Laser alignment of 3-cyanopyrrole at 5 GW/cm²

Treat 3-cyanopyrrole (SMILES N#Cc1cc[nH]c1) as a rigid rotor with polarizabilities 14.74, 9.98 and 6.24 Å³ along its principal axes of inertia a, b and c (B3LYP/def2-SVPD), in a linearly polarized, nonresonant laser. With no angular momentum about the polarization, a state is a function of the polarization's direction n = (x, y, z) in that frame. In GHz, with L = −i n×∇ on the unit sphere, rounded rotational constants, a coupling of 0.3163 per Å³·GW/cm² and an isotropic shift dropped,

H = 8.99 L_x² + 1.93 L_y² + 1.59 L_z² − 13.4x² − 5.9y².

Ignoring nuclear spin, bound the ground level E, the distance δ to the lowest level that is odd under n → −n, and the alignment ⟨x²⟩. All claims are about this model, not about experiment.

Bounds, including derived ones, are rounded outwards (lower ones down, upper ones up). Percentages come from the printed numbers.

Write X = x², Y = y² and Z = z², so that X + Y + Z = 1. Since ‖(iL_x − w·yz)ψ‖² ≥ 0, L_x² ≥ w(Z − Y) − w²YZ for any real w, and cyclically for the other axes. The choices w = (−0.2, 1.83, −1.63) give

8.99 L_x² ≥ −1.798(Z − Y) − 0.3596YZ,
1.93 L_y² ≥ 3.5319(X − Z) − 6.463377ZX,
1.59 L_z² ≥ −2.5917(Y − X) − 4.224471XY,

so H ≥ U ≈ −7.2764X − 6.6937Y − 5.3299Z − 0.3596YZ − 6.4634ZX − 4.2245XY. A quadratic on a triangle is lowest at a corner, or at a stationary point of an edge or of the inside. The corners give −7.2764, −6.6937 and −5.3299, and the stationary points −8.0655 at (0.651, 0, 0.349), −8.0613 at (0.569, 0.431, 0) and −8.0683 at (0.617, 0.167, 0.216). Hence E ≥ −8.069, where the potential alone gives −13.4.

The table shows what each square is worth, with the other w's optimized again. If the w's add to zero, U is the local energy of the exponential of a quadratic form, as in Barta's method. Slack is the distance to the best upper bound below, −7.489128412, relative to the zero-point energy 5.91.

choice | bound | slack
all three free | −8.069 | 9.8%
sum zero: (−0.2, 1.8, −1.6) | −8.072 | 9.9%
without 8.99 L_x² | −8.210 | 12%
without 1.93 L_y² | −9.36 | 32%
without 1.59 L_z² | −9.10 | 27%

Here the third free parameter gains almost nothing over Barta's form.

From above, a constant has energy −19.3/3, so E ≤ −6.433, too high by 18% of the zero-point energy. To converge, keep the spherical harmonics of one parity up to degree J (Ritz's upper bound), and among the rest replace the potential by −13.4. That lowers H and leaves only degree J + 2 coupled, while higher degrees lie above 1.59(J + 4)(J + 5) − 13.4.

J (even, odd) | E | odd level | δ | time
0, 1 | [−8.3, −6.4] | [−6.25, −5.69] | [0.1, 2.7] | 10 ms
2, 3 | [−7.493, −7.468] | [−6.1077, −6.1043] | [1.360, 1.389] | 10 ms
4, 5 | [−7.489134, −7.489068] | [−6.1073016, −6.1072968] | [1.38176, 1.38184] | 10 ms
6, 7 | [−7.489128464, −7.489128412] | [−6.1073012791, −6.1073012763] | [1.38182, 1.38183] | 20 ms

This passes the three squares at J = 2. Without the laser δ would be 3.52, so it is now 0.39 of that. E is concave in the coefficient 13.4 of −x², with slope −⟨x²⟩. It is at least −7.43607 at 13.3 and −7.54238 at 13.5, and at most −7.48912 midway. So (−7.43607 + 7.48912)/0.1 ≤ ⟨x²⟩ ≤ (−7.48912 + 7.54238)/0.1, and the a axis of 3-cyanopyrrole has 0.5305 ≤ ⟨x²⟩ ≤ 0.5326. The last Ritz state has means (0.532, 0.243, 0.225) for (X, Y, Z), uncertified.

Gaps and ratios use the printed bounds unless stated. Intermediate decimals and uncertified values are each rounded from full precision.